A ground-state mean from energy bounds: a compass model on an infinite chain of linked triangles

Each site has a spin ½ with Pauli matrices X, Y, Z, and a string is a product of these. H is the sum of h over all shifts of the site numbers by multiples of 3. Its ground-state energy is e₀ for each copy of h. Enclose ⟨O⟩ in any ground state that those shifts leave unchanged, for
  (a) h = X₁X₂ + Y₁Y₃ + X₂X₃ + Z₃Z₄
    O = −Y₁Y₃
  (b) h = X₁X₂ + Z₁Z₃ + Y₂Y₃ + X₃X₄
    O = −Y₂Y₃
  (c) h = −3X₁X₂ − 2Y₁Y₃ − 2Z₂Z₃ − 3X₃X₄
    O = Y₁Y₃

Bounds are rounded outwards (lower ones down, upper ones up). Percentages come from the rounded numbers as printed.

(a) For an upper bound, start from the uniform mixture with X₁X₂ = X₂X₃ = −1, repeated every three sites. With c = cos θ and s = sin θ, U = exp(iθG/2) has U†PU = cP + i·sPG if P anticommutes with G. Apply U, with all its repeats, in turn for
  G = Z₁X₂Y₃, c₁ = 15/17, s₁ = −8/17
  G = X₂Y₃Z₄, c₂ = 12/13, s₂ = 5/13
Only products of the fixed strings have nonzero means in the starting state, so ⟨X₁X₂⟩ = ⟨X₂X₃⟩ = −c₁c₂ = −180/221, ⟨Y₁Y₃⟩ = s₁c₂ = −96/221, ⟨Z₃Z₄⟩ = −c₁s₂ = −75/221. This gives ⟨h⟩ = −180/221 − 96/221 − 180/221 − 75/221 = −531/221 ≤ −2.4027.

From here on, consider only states that H's shifts leave unchanged, so that a string and its shifts have the same mean. If K = h + λO has ⟨K⟩ ≥ L in every such state, then in a ground state λ⟨O⟩ is at least L minus the trial energy.

For λ = 1/2, K = X₁X₂ + (1/2)Y₁Y₃ + X₂X₃ + Z₃Z₄. On any set of mutually anticommuting strings P, Σ⟨P⟩² ≤ 1, because the operator Σ⟨P⟩P has the mean Σ⟨P⟩² and squares to that same number. These inequalities can be added with weights. The weighted sets
  1 × {Y₁Y₃, X₂X₃, Z₃Z₄}
  1 × {Z₃Z₄, X₄X₅, Y₄Y₆}
add up to ⟨X₁X₂⟩² + 2⟨Y₁Y₃⟩² + ⟨X₂X₃⟩² + 2⟨Z₃Z₄⟩² ≤ 2. By Cauchy–Schwarz, with each squared coupling divided by its coefficient in that sum,
  ⟨K⟩² ≤ 2·(1 + (1/4)/2 + 1 + 1/2) = 21/4,
so ⟨O⟩ ≥ (−√(21/4) + 2.4027)/(1/2) ≥ 0.222.

For λ = −1/2, K = X₁X₂ + (3/2)Y₁Y₃ + X₂X₃ + Z₃Z₄. The weighted sets
  1 × {Y₁Y₃, X₂X₃, Z₃Z₄}
  1 × {Z₃Z₄, X₄X₅, Y₄Y₆}
add up to ⟨X₁X₂⟩² + 2⟨Y₁Y₃⟩² + ⟨X₂X₃⟩² + 2⟨Z₃Z₄⟩² ≤ 2. By Cauchy–Schwarz,
  ⟨K⟩² ≤ 2·(1 + (9/4)/2 + 1 + 1/2) = 29/4,
so ⟨O⟩ ≤ (√(29/4) − 2.4027)/(1/2) ≤ 0.580.

Hence 0.222 ≤ ⟨O⟩ ≤ 0.580, which is 18% of [−1, 1]. Numerically (uncertified, on a ring of 12 sites) ⟨O⟩ ≈ 0.382.

(b) For an upper bound, take the state (unnormalized, with Z = 1 on ↑), repeated every three sites:
  5|↑↑↑⟩ + 4|↑↑↓⟩ + 3|↑↓↑⟩ + 7|↑↓↓⟩ − 7|↓↑↑⟩ − 3|↓↑↓⟩ − 4|↓↓↑⟩ − 5|↓↓↓⟩ on sites 1, 2 and 3, with ⟨X₁⟩ = −94/99, ⟨X₃⟩ = 82/99, ⟨X₁X₂⟩ = −82/99, ⟨Z₁Z₃⟩ = −31/99, ⟨Y₂Y₃⟩ = −46/99
A term's mean is the product of its parts' means in the blocks. This gives ⟨h⟩ = −82/99 − 31/99 − 46/99 + (82/99)·(−94/99) ≤ −2.3925.

For λ = 1/2, K = X₁X₂ + Z₁Z₃ + (1/2)Y₂Y₃ + X₃X₄. The weighted sets
  1 × {X₁X₂, Z₁Z₃, Y₂Y₃}
  1 × {Z₁Z₃, Y₂Y₃, X₃X₄}
add up to ⟨X₁X₂⟩² + 2⟨Z₁Z₃⟩² + 2⟨Y₂Y₃⟩² + ⟨X₃X₄⟩² ≤ 2. By Cauchy–Schwarz,
  ⟨K⟩² ≤ 2·(1 + 1/2 + (1/4)/2 + 1) = 21/4,
so ⟨O⟩ ≥ (−√(21/4) + 2.3925)/(1/2) ≥ 0.202.

For λ = −1/2, K = X₁X₂ + Z₁Z₃ + (3/2)Y₂Y₃ + X₃X₄. The weighted sets
  1 × {X₁X₂, Z₁Z₃, Y₂Y₃}
  1 × {Z₁Z₃, Y₂Y₃, X₃X₄}
add up to ⟨X₁X₂⟩² + 2⟨Z₁Z₃⟩² + 2⟨Y₂Y₃⟩² + ⟨X₃X₄⟩² ≤ 2. By Cauchy–Schwarz,
  ⟨K⟩² ≤ 2·(1 + 1/2 + (9/4)/2 + 1) = 29/4,
so ⟨O⟩ ≤ (√(29/4) − 2.3925)/(1/2) ≤ 0.601.

Hence 0.202 ≤ ⟨O⟩ ≤ 0.601, which is 20% of [−1, 1]. Numerically ⟨O⟩ ≈ 0.436.

(c) For an upper bound, start from the uniform mixture with X₁X₂ = X₃X₄ = 1, repeated every three sites. Apply U, with all its repeats, in turn for
  G = X₁Y₂Z₃, c₁ = 24/25, s₁ = 7/25
  G = Z₁X₂Y₃, c₂ = 40/41, s₂ = −9/41
Then ⟨X₁X₂⟩ = c₁c₂ = 192/205, ⟨Y₁Y₃⟩ = −c₁s₂ = 216/1025, ⟨Z₂Z₃⟩ = s₁ = 7/25, ⟨X₃X₄⟩ = c₁c₂² = 1536/1681. This gives ⟨h⟩ = −3·(192/205) − 2·(216/1025) − 2·(7/25) − 3·(1536/1681) ≤ −6.5324.

For λ = 1, K = −3X₁X₂ − Y₁Y₃ − 2Z₂Z₃ − 3X₃X₄. The weighted sets
  1 × {X₁X₂, Y₁Y₃, Z₂Z₃}
  1 × {Y₁Y₃, Z₂Z₃, X₃X₄}
add up to ⟨X₁X₂⟩² + 2⟨Y₁Y₃⟩² + 2⟨Z₂Z₃⟩² + ⟨X₃X₄⟩² ≤ 2. By Cauchy–Schwarz,
  ⟨K⟩² ≤ 2·(9 + 1/2 + 4/2 + 9) = 41,
so ⟨O⟩ ≥ (−√41 + 6.5324) ≥ 0.129.

For λ = −3/2, K = −3X₁X₂ − (7/2)Y₁Y₃ − 2Z₂Z₃ − 3X₃X₄. The weighted sets
  1 × {X₁X₂, Y₁Y₃, Z₂Z₃}
  1 × {Y₁Y₃, Z₂Z₃, X₃X₄}
add up to ⟨X₁X₂⟩² + 2⟨Y₁Y₃⟩² + 2⟨Z₂Z₃⟩² + ⟨X₃X₄⟩² ≤ 2. By Cauchy–Schwarz,
  ⟨K⟩² ≤ 2·(9 + (49/4)/2 + 4/2 + 9) = 209/4,
so ⟨O⟩ ≤ (√(209/4) − 6.5324)/(3/2) ≤ 0.465.

Hence 0.129 ≤ ⟨O⟩ ≤ 0.465, which is 17% of [−1, 1]. Numerically ⟨O⟩ ≈ 0.220.